A two-dimensional donor with Rashba coupling, in an in-plane Zeeman field

In effective atomic units, H = ½p² + ½(σ_xp_y − σ_yp_x) − 0.1σ_x − 1/r, with Pauli matrices σ. Enclose E, the second level with even parity under x → −x combined with σ_x, in the 2D continuum.

Bounds are rounded outwards (lower ones down, upper ones up). Gaps and percentages come from the printed numbers.

Without the attraction, H₀ has the lowest band ½p² − √((½p_y − 0.1)² + (½p_x)²). At its minimum the spin lies along the field, and the energy is E₀ = −0.5²/2 − 0.1 = −0.225. Below, a label (m, spin) stands for its normalized projection on the mirror sector, so that m = 0 with ↑ has the spinor (|↑⟩ + |↓⟩)/√2.

Giving 0.285p² to the attraction puts its second level in this sector, n = 3/2, at −(2/9)/0.57. Then the band of H₀ − 0.285p² starts at −0.5²/0.86 − 0.1 = −84/215. Together, E ≥ −0.7806.

To prove E ≥ ε, show that H − ε has at most one negative eigenvalue. For a share t of the kinetic energy, write H − ε = [t(p² + λ²)/2 − 1/r] + W. The bracket is diagonal in the Sturmians, which are Coulomb functions with the common exponent λ and ⟨1/r⟩ = 1. Its entries are tλn − 1, with n = radial nodes + |m| + ½, so only the first few are negative. If W ≥ 0, then W ≥ WP(PWP)⁻¹PW for any projector P (Aronszajn), and with P on a few Sturmians that leaves a finite matrix.

Now P takes all Sturmians with n ≤ N. The upper bound is Rayleigh–Ritz's in the same shells, with its own λ, and both are checked in interval arithmetic.
N | functions | λ | t | lower | upper | gap/binding | seconds, given λ
3/2 | 4 | 1.1 | 0.47 | −0.621 | −0.32 | 0.96 | 0.009
5/2 | 9 | 1.1 | 0.4 | −0.553 | −0.520 | 0.11 | 0.009
9/2 | 25 | 1.1 | 0.387 | −0.53888 | −0.53827 | 0.0019 | 0.01
13/2 | 49 | 1.1 | 0.387 | −0.5386571 | −0.5386477 | 3.0e-5 | 0.02
19/2 | 100 | 1.1 | 0.38 | −0.538654043 | −0.538654027 | 5.1e-8 | 0.02
The binding energy obeys 0.313654027 ≤ E₀ − E ≤ 0.313654043, and relative gaps use its lower end. The earlier lower bound falls short of the best upper one by 77% (shared kinetic energy).

Keeping only the lowest angular momenta, at N = 13/2 and the same λ, with t searched afresh:
max abs(m) | its weight in ψ at N = 19/2 (uncertified) | lower | upper
0 | 0.0127 | −0.79 | −0.32
1 | 0.6159 | −0.610 | −0.486
2 | 0.3569 | −0.5423 | −0.5338
3 | 0.0142 | −0.538709 | −0.53853
4 | 2.8e-4 | −0.5386575 | −0.5386460

The best Ritz function's moments (uncertified) are ⟨1/r⟩ ≈ 0.550, ⟨r⟩ ≈ 2.40, ⟨σ_xp_y − σ_yp_x⟩ ≈ −0.837 and ⟨σ_x⟩ ≈ 0.545.

Other levels, bounded the same way:
sector | level | lower | upper | level − E ≥ | ≤
odd mirror parity | 1 | −2.14805 | −2.14804 | −1.60940 | −1.60938
even mirror parity | 1 | −2.33290 | −2.33289 | −1.79425 | −1.79423

Varying a factor on the coupling:
factor | E₀ | binding at least | at most
0.3 | −0.11125 | 0.22922 | 0.22923
0.7 | −0.16125 | 0.26728 | 0.26729
1 | −0.225 | 0.31365 | 0.31366
1.4 | −0.345 | 0.38455 | 0.38456